Weighted clusters for the spin-1/2 Heisenberg model in a field on a bond-depleted simple cubic lattice, J = (1, 0.5, 0.6, 0.3), h = 0.5

Spins 1/2 sit on an infinite simple cubic lattice with 2/15 of its bonds removed. Its 3D cell has five sites (A, B1 to B4), and A(1,0,0) is A shifted by (1,0,0) cells. Each cell's 13 bonds form four symmetry classes:
class 1, J₁ = 1: A–A(1,0,0) (making chains)
class 2, J₂ = 0.5: B1–B1(1,0,0), B2–B2(1,0,0), B3–B3(1,0,0), B4–B4(1,0,0) (making chains)
class 3, J₃ = 0.6: A–B1, A–B2(0,1,0), A–B3(0,0,1), A–B4(0,1,1) (making four-arm stars)
class 4, J₄ = 0.3: B1–B2, B1–B3, B2–B4, B3–B4 (making squares)
H = Σ J Sᵢ·Sⱼ − h Σ Sᶻᵢ counts each bond once, with h = 0.5 and ħ = 1. Bound the ground-state energy per site, e.

Bounds are rounded outwards (lower ones down, upper ones up), and the levels in the term-by-term sum down. Unless stated otherwise, gaps and percentages come from the printed numbers.

Let c₁, c₂, c₃, c₄ be the means of ⟨S·S⟩ over each class and m(A), m(B) those of ⟨Sᶻ⟩ over each letter's sites. Then e = 0.2 c₁ + 0.4 c₂ + 0.48 c₃ + 0.24 c₄ − 0.1 m(A) − 0.4 m(B). Let each bond take the field (5/44)|J| from an A site and (5/22)|J| from a B site. One bond splits by its total Sᶻ, with levels −0.75, 0.25, 3/22, 4/11 in class 1; −0.375, 0.125, 1/88, 21/88 in class 2; −0.15 ± √(0.3² + (3/88)²), 21/440, 111/440 in class 3; −0.225, 0.075, 3/440, 63/440 in class 4. Term by term, e ≥ −(1/5) × 0.75 − (4/5) × 0.375 − (4/5) × 0.452 − (4/5) × 0.225 = −0.9916.

Any state bounds e from above. These repeat a unit along the given cell vectors, perhaps with commuting or disjoint gates on top, so that interval arithmetic can evaluate them on the infinite lattice.
optimized unit | repeated by | e ≤
ten unentangled spins | (2,0,0) (1,0,−1) (1,−1,0) | −0.3568
ten spins with 26 commuting gates exp(−iθSᶻSᶻ), one a bond, in local axes | (2,0,0) (1,0,−1) (1,−1,0) | −0.4218
one 16-site and one 4-site cluster | (3,1,0) (1,0,1) (1,−1,0) | −0.4053
one 16-site and one 4-site cluster joined by five 4-site gates | (3,1,0) (1,0,1) (1,−1,0) | −0.4227

For Anderson's cluster bound, spread one cell's total couplings, 1 for c₁, 2 for c₂, 2.4 for c₃, 1.2 for c₄, −0.5 for m(A) and −2 for m(B), over the matching terms in a cluster, to make an operator W. Averaged over its symmetry copies, ⟨W⟩ = 5e in the ground state, so e ≥ λ/5 for its lowest eigenvalue λ. The weights can be tuned, and other terms added with weights that cancel over equivalent places, since neither changes that average. These are five of 38 clusters tried with tuned weights, each the best trade-off of bound and simplicity in its size range, except IV, picked as a weaker contrast:
I, a class-3 bond with six of its nine neighbours: A, B1, B2(0,1,0), B3, A(1,0,0), A(−1,0,0), B1(1,0,0), B1(−1,0,0)
II, a class-3 bond with eight of its nine neighbours: A, B1, B2(0,1,0), B3, B3(0,0,1), A(1,0,0), A(−1,0,0), B1(1,0,0), B1(−1,0,0), B2
III, a class-3 bond with its nine neighbours and one further site: A, B1, B2(0,1,0), B3, B3(0,0,1), A(1,0,0), A(−1,0,0), B1(1,0,0), B1(−1,0,0), B2, B4(0,1,1), B4
IV, a hexagon with six of its 14 neighbours: B1, B2, B4, B4(1,0,0), B3(1,0,0), B1(1,0,0), B3, B2(1,0,0), A, A(1,−1,−1), A(1,0,0), A(0,−1,−1)
V, a class-3 bond with its nine neighbours and three further sites: A, B1, B2(0,1,0), B3, B3(0,0,1), A(1,0,0), A(−1,0,0), B1(1,0,0), B1(−1,0,0), B2, B4(0,1,1), B4, B3(1,0,0), B3(−1,0,0)

The table has certified lower bounds on e, with the number of free weights in brackets. The gap is from a row's best bound to the best trial state's energy, relative to that energy's magnitude, 0.4227.
cluster | sites | bonds by class | equal weights | tuned weights | added pair terms | added three-site terms | gap | seconds
I | 8 | 2+2+4+1 | −0.5732 | −0.5088 (6) | −0.5072 (14) | −0.5051 (29) | 19% | 0.8
II | 10 | 2+2+5+2 | −0.5611 | −0.4814 (10) | −0.4795 (30) | −0.4763 (70) | 13% | 3
III | 12 | 2+2+6+4 | −0.5686 | −0.4738 (15) | −0.4658 (51) | −0.4617 (150) | 9.2% | 32
IV | 12 | 2+4+4+8 | −0.6046 | −0.5691 (3) | −0.5649 (13) | −0.5630 (41) | 33% | 3
V | 14 | 2+4+6+6 | −0.5558 | −0.4693 (18) | −0.4569 (70) | not run | 8.1% | 25
On V, tuned weights close 65% of the gap from −0.5558 and added pair terms 9.3%. The 10 sites of II beat the 12 of IV by 0.0867.

Number the sites of II from 1 to 10. Each row's terms share its weight evenly.
for | terms | equal weight | mean in a ground state of that W | tuned weight
c₁ | 1–6, 1–7 | 1 | −0.401 | 1
c₂ | 2–8, 2–9 | 2 | −0.426 | 2
c₃ | 1–2 | 0.48 | −0.190 | 1.32
c₃ | 1–3 | 0.48 | −0.252 | 0.481
c₃ | 1–5 | 0.48 | −0.252 | 0.483
c₃ | 6–8, 7–9 | 0.96 | −0.382 | 0.116
c₄ | 2–4 | 0.6 | −0.236 | 0.6
c₄ | 2–10 | 0.6 | −0.236 | 0.6
m(A) | 1 | −1/6 | −0.097 | −0.436
m(A) | 6, 7 | −1/3 | 0.062 | −0.064
m(B) | 2 | −2/7 | −0.137 | −1.186
m(B) | 3 | −2/7 | 0.435 | −0.056
m(B) | 4 | −2/7 | 0.448 | −0.101
m(B) | 5 | −2/7 | 0.435 | −0.057
m(B) | 8, 9 | −4/7 | 0.172 | −0.499
m(B) | 10 | −2/7 | 0.448 | −0.101
Equal weights let m(B) be −0.137 on site 2 but 0.448 on the equivalent site 4. Tuning gives these two terms the weights −1.2 and −0.10, and both means become 0.089 in a mixture of the tuned W's lowest states. For total Sᶻ = −1, 0, 1, 2, 3, W's lowest levels are −2.3395, −2.4069, −2.4069, −2.3522, −2.2099, and no other sector goes below the least of them. With these rounded weights, interval Cholesky factorization proves W ≥ −2.4070, so e ≥ −0.4814.

That optimum still tells apart operators that the lattice makes equivalent. Added terms equalize the sets (a), (b) and (c) in turn, each the best of up to four tried, using nine of the 20 further free weights.
set | added terms | mean just before its turn | weight
(a) | Sᶻ₁Sᶻ₂ | −0.092 | −0.635
(a) | Sᶻ₁Sᶻ₃ | −0.080 | 0.089
(a) | Sᶻ₁Sᶻ₅ | −0.080 | 0.089
(a) | Sᶻ₆Sᶻ₈, Sᶻ₇Sᶻ₉ | −0.073 | 0.457
(b) | SˣSˣ + SʸSʸ on 1–8, 1–9 | 0.179 | −0.074
(b) | SˣSˣ + SʸSʸ on 2–6, 2–7 | 0.169 | −0.316
(b) | SˣSˣ + SʸSʸ on 3–6, 3–7 | 0.179 | 0.195
(b) | SˣSˣ + SʸSʸ on 5–6, 5–7 | 0.179 | 0.195
(c) | Sᶻ₁Sᶻ₈, Sᶻ₁Sᶻ₉ | 0.063 | −0.212
(c) | Sᶻ₂Sᶻ₆, Sᶻ₂Sᶻ₇ | 0.061 | −0.182
(c) | Sᶻ₃Sᶻ₆, Sᶻ₃Sᶻ₇ | 0.070 | 0.197
(c) | Sᶻ₅Sᶻ₆, Sᶻ₅Sᶻ₇ | 0.070 | 0.197
The 16 earlier weights are now 1, 2, 1.544, 0.488, 0.488, −0.12, 0.6, 0.6, −0.377, −0.123, −1.148, −0.054, −0.105, −0.055, −0.533, −0.105. With this rounding, W ≥ −2.3975, so e ≥ −0.4795, a gain of 0.0019. With unrounded weights, the three steps bring 64%, 17% and 19% of the gain.

The best lower bound is the table's entry for V with added pair terms, whose certificate isn't printed. So −0.4569 ≤ e ≤ −0.4227, which is 0.0659 to 0.1001 below the unentangled state's −0.3568. Diagonalizing 15 sites with periods (2,1,0) (1,0,1) (1,−1,0) gives an uncertified −0.3612, which the upper bound rules out for the infinite lattice.
uncertified mean | optimum of cluster V | best trial state | difference × coefficient in e
c₁ | −0.3446 | −0.3210 | 0.0047
c₂ | −0.3624 | −0.3135 | 0.0196
c₃ | −0.2997 | −0.2906 | 0.0044
c₄ | −0.2618 | −0.2081 | 0.0129
m(A) | 0.0231 | 0.0221 | 0.0001
m(B) | 0.0850 | 0.1038 | −0.0075
The last column adds up to 0.0342, which is cluster V's gap.

Retuning cluster III, without added terms, at other values of h gives these bounds, beside some of its uncertified means:
h | e ≥ | m(A) | m(B)
0.1 | −0.4566 | 0.01 | 0.02
0.3 | −0.4621 | 0.02 | 0.05
0.7 | −0.4921 | 0.03 | 0.13
0.9 | −0.5175 | 0.05 | 0.17
1.3 | −0.5894 | 0.07 | 0.25
Used as a trial state at another h, the original ground state has energy e + (−0.2 m(A) − 0.8 m(B))(h − 0.5), which can't be below that row's bound. Since e ≤ −0.4227, h = 1.3 gives 0.2 m(A) + 0.8 m(B) ≤ (−0.5894 + 0.4227)/(−0.8) ≤ 0.209 and h = 0.1 gives 0.2 m(A) + 0.8 m(B) ≥ (−0.4566 + 0.4227)/0.4 ≥ −0.085.